Ground state of a quantum graph with one independent loop and four Dirichlet ends

The wires are AB, BC, BD, BE, EF, FG, FH, GH, BO, EO, GO, HO of length 1. On each, the Hamiltonian is −d²/dx². At an end marked O, ψ = 0. At the vertices A to H, ψ is continuous and its outgoing slopes add up to zero. Bound the lowest level λ₁.

Bounds are rounded outwards (lower ones down, upper ones up), and the tabulated energies are rounded up. Gaps come from the printed bounds.

The total length is 12, and cutting AB, BC or BD would isolate a part from O, so rearrangement onto an interval with one free end gives λ₁ ≥ π²/576 ≥ 0.0171.

The torsion function w solves −w″ = 1. Its vertex values, named after the vertices, obey Σ(own − neighbour's)/ℓ = Σℓ/2, summed over a vertex's wires, of lengths ℓ:

2A − 2B = 1
−2A + 10B − 2C − 2D − 2E = 5
−2B + 2C = 1
−2B + 2D = 1
−2B + 6E − 2F = 3
−2E + 6F − 2G − 2H = 3
−2F + 6G − 2H = 3
−2F − 2G + 6H = 3

So (A, B, C, D, E, F, G, H) = (30, 26, 30, 30, 20, 22, 17, 17)/8.

wire | ℓ | w, with x from the first end | maximum | ∫w | ∫w²
AB | 1 | 15/4 − x²/2 | 15/4 at A | 43/12 | 12.863
BC | 1 | 13/4 + x − x²/2 | 15/4 at C | 43/12 | 12.863
BD | 1 | 13/4 + x − x²/2 | 15/4 at D | 43/12 | 12.863
BE | 1 | 13/4 − x/4 − x²/2 | 13/4 at B | 71/24 | 8.800
EF | 1 | 5/2 + 3x/4 − x²/2 | 89/32 at x = 3/4 | 65/24 | 7.342
FG | 1 | 11/4 − x/8 − x²/2 | 11/4 at F | 121/48 | 6.389
FH | 1 | 11/4 − x/8 − x²/2 | 11/4 at F | 121/48 | 6.389
GH | 1 | 17/8 + x/2 − x²/2 | 9/4 at x = 1/2 | 53/24 | 4.878
BO | 1 | 13/4 − 11x/4 − x²/2 | 13/4 at B | 41/24 | 3.800
EO | 1 | 5/2 − 2x − x²/2 | 5/2 at E | 4/3 | 2.300
GO | 1 | 17/8 − 13x/8 − x²/2 | 17/8 at G | 55/48 | 1.691
HO | 1 | 17/8 − 13x/8 − x²/2 | 17/8 at H | 55/48 | 1.691

For a positive function, the least value of −w″/w is a lower bound (Barta), so λ₁ ≥ 1/max w ≥ 0.2666. As a trial state, w gives λ₁ ≤ ∫w/∫w² ≈ 29.00/81.87, at most 0.3543.

A bound on λ₂ comes from the trace of the Green function. Between vertices it is the inverse R of the conductance matrix, and 32R has the lower triangle

A: 52
B: 20 20
C: 20 20 52
D: 20 20 20 52
E: 8 8 8 8 16
F: 4 4 4 4 8 20
G: 2 2 2 2 4 10 17
H: 2 2 2 2 4 10 9 17

Setting ψ = 0 at all vertices lowers no level, and reduces Σ1/λₙ by T = Σℓ(Rᵤᵤ + Rᵤᵥ + Rᵥᵥ)/3 = (92 + 92 + 92 + 44 + 44 + 47 + 47 + 43 + 20 + 16 + 17 + 17)/96 = 571/96. It leaves the lowest levels π² and π². So 1/λ₁ ≤ T + 1/π², or λ₁ ≥ 0.1653, and 1/λ₂ ≤ T + 2/π² − 1/0.3543, or λ₂ ≥ 0.3. That fails to clear 0.3543.

Grounding one more vertex (ψ = 0 there) gives a lowest level of at most λ₂. The new torsion function peaks at 2.462 for A, 53/25 for B, 2.462 for C, 2.462 for D, 5/2 for E, 16/5 for F, 7/2 for G and 7/2 for H. With B grounded it has A = 1/2, C = 1/2, D = 1/2, E = 6/5, F = 21/10, G = 9/5, H = 9/5 and peaks on FG and on FH, so Barta gives λ₂ ≥ 0.471.

The energy of w is 29.00/81.87 ≈ 0.3542, and its variance is 12/81.87 − 0.3542² ≈ 0.0211. Temple's bound is 0.3542 − 0.0211/(0.471 − 0.3542), so λ₁ ≥ 0.1735, no better than Barta's 0.2666. Each further step solves −v″ = w and replaces w by v. The table gives its energy and variance, and Temple's bound both with λ₂ ≥ 0.471 and with λ₂ ≥ 0.629, which an exact count of levels proves.

step | upper | variance | lower, with 0.471 | with 0.629 | smaller gap/upper | time so far
1 | 0.35424 | 0.0211 | 0.1735 | 0.2774 | 22% | <1 ms
2 | 0.3407 | 0.00150 | 0.3291 | 0.3354 | 1.6% | 2 ms
3 | 0.33701 | 0.00043 | 0.3338 | 0.3355 | 0.45% | 3 ms
4 | 0.335958 | 0.000123 | 0.33504 | 0.33553 | 0.13% | 5 ms

With the bound on λ₂ at 1.87 times the last energy, this converges slowly. On a wire of length ℓ, a solution of energy k² is fixed by its end values, which allows an exact count. The number of levels below k² is Σ⌊kℓ/π⌋ plus the number of negative Gaussian pivots of the vertex matrix with diagonal Σ cot kℓ and off-diagonals −1/sin kℓ.

Here every kℓ is below π, so only the pivots count.

k | pivots, A to H | count
0.5792 | 1.53, 5.46, 0.918, 0.511, 1.54, 2.42, 3.21, 0.0060 | 0
0.5793 | 1.53, 5.46, 0.918, 0.511, 1.54, 2.42, 3.21, −0.0045 | 1

The count alone gives 0.33547 ≤ λ₁ ≤ 0.33559. The iteration's best lower bound is sharper, so in all 0.33553 ≤ λ₁ ≤ 0.33559.